Quantum Max Cut on a graph with 9 vertices and 15 edges

On 9 qubits, hᵢⱼ = (1 − SWAPᵢⱼ)/2 projects on a singlet. Bound the top eigenvalue λ of Σ hᵢⱼ over the 15 edges 1–2, 1–6, 1–9, 2–3, 2–8, 3–4, 3–7, 4–5, 4–9, 5–6, 5–8, 6–7, 7–8, 7–9, 8–9.

Bounds are rounded outwards (lower ones down, upper ones up). Percentages come from the printed bounds, and the share of λ that the matching achieves is rounded down.

Any state's score bounds λ from below. A maximum cut, {1,4,7,8} | {2,3,5,6,9}, misses 2–3, 5–6, 7–8, and scores 12/2 as a product state. Singlets on the matching 1–9, 2–8, 3–7, 4–5 leave 1/4 on the other edges, and score 4 + 11/4 = 6.75.

From above, a star of d edges has Σh ≤ (d+1)/2, so the positive parts of 2⟨h⟩ − 1 form a fractional matching. Its dual, yᵢ + yⱼ ≥ 1 with y = 1/2 on every vertex, gives λ ≤ (15 + 4.5)/2 = 9.75.

Squares of Hermitian operators are nonnegative, and expand by h² = h and {hᵢⱼ, hᵢₖ} = (hᵢⱼ + hᵢₖ − hⱼₖ)/2. Images are under the 12 symmetries generated by (2 6)(3 5)(7 8) and (1 2 3 4 5 6)(7 9 8).
  (2 − (h₁₂ + h₁₆ + h₁₉))² = 4 − 2(h₁₂ + h₁₆ + h₁₉) − 0.5(h₂₆ + h₂₉ + h₆₉), weight 8, 6 images
  (6 − 3(h₁₉ + h₄₉) − 2(h₇₉ + h₈₉))² = 36 − 16.5(h₁₉ + h₄₉) − 12(h₇₉ + h₈₉) − 4.5h₁₄ − 3(h₁₇ + h₁₈ + h₄₇ + h₄₈) − 2h₇₈, weight 1, 3 images
  (3 − 2(h₇₈ + h₇₉ + h₈₉))² = 9 − 6(h₇₈ + h₇₉ + h₈₉), weight 1
The weighted sum is ≥ 0, with constant 6×8×4 + 3×36 + 9 = 309. Dropping non-edges, each coefficient of −h should reach 32:
  1–2, 1–6, 2–3, 3–4, 4–5, 5–6: 2×8×2 = 32
  1–9, 2–8, 3–7, 4–9, 5–8, 6–7: 8×2 + 16.5 = 32.5
  7–8, 7–9, 8–9: 2 + 2×12 + 6 = 32
So λ ≤ 309/32 < 9.6563.

Diagonalization certifies 8.2111 ≤ λ ≤ 8.2112. Measured from the lower end, the stars are 19% off and these squares 18%. At level k of a hierarchy, a semidefinite program finds the best sum of squares of degree-k polynomials in Paulis or swaps:
  Pauli level 1 (6 moments): λ ≤ 11.6251, 42% off
  swap level 1 (48 moments): λ ≤ 8.6829, 5.7% off
  Pauli level 2 (48 moments): λ ≤ 8.5438, 4.1% off
  swap level 1 plus products of two edges (153 moments, 0.2 s): λ ≤ 8.2159, 0.058% off

Uncertified ⟨h⟩ at swap level 1 (in brackets, one of several top eigenstates, symmetrized), for one edge of each symmetry class: 0.58 (0.49) on 1–2, 0.65 (0.66) on 1–9, 0.44 (0.43) on 7–8. The relaxation puts 12.310 on the 36 pairs within {1…9}, where a total spin ≥ 1/2 allows (9 − 1)(9 + 3)/8 = 12. That constraint alone gives 8.5242, closing 34% of the gap.

Total spin 9/2 scores 0. For each lower total spin S, the top eigenvalue, and its bound from swap level 1 with ⟨hS²⟩ = S(S+1)⟨h⟩ imposed:
  S = 7/2, irrep [8,1], dimension 9 − 1 = 8: 3; bound 3.069
  S = 5/2, irrep [7,2], dimension 36 − 9 = 27: x/2 ≈ 5.291, where x⁴ − 27x³ + 259x² − 1041x + 1468 = 0; bound 5.656
  S = 3/2, irrep [6,3], dimension 84 − 36 = 48: x/2 ≈ 7.230, where x⁴ − 40x³ + 579x² − 3584x + 7980 = 0; bound 7.500
  S = 1/2, irrep [5,4], dimension 126 − 84 = 42: 8.211; bound 8.519
Only S = 1/2 has a bound reaching λ.

By the printed squares alone, the matching achieves 6.75/9.6563 ≥ 69.9% of λ. With an integral matching the star formula would read (15 + 4)/2 = 9.5, which the squares miss but diagonalization confirms.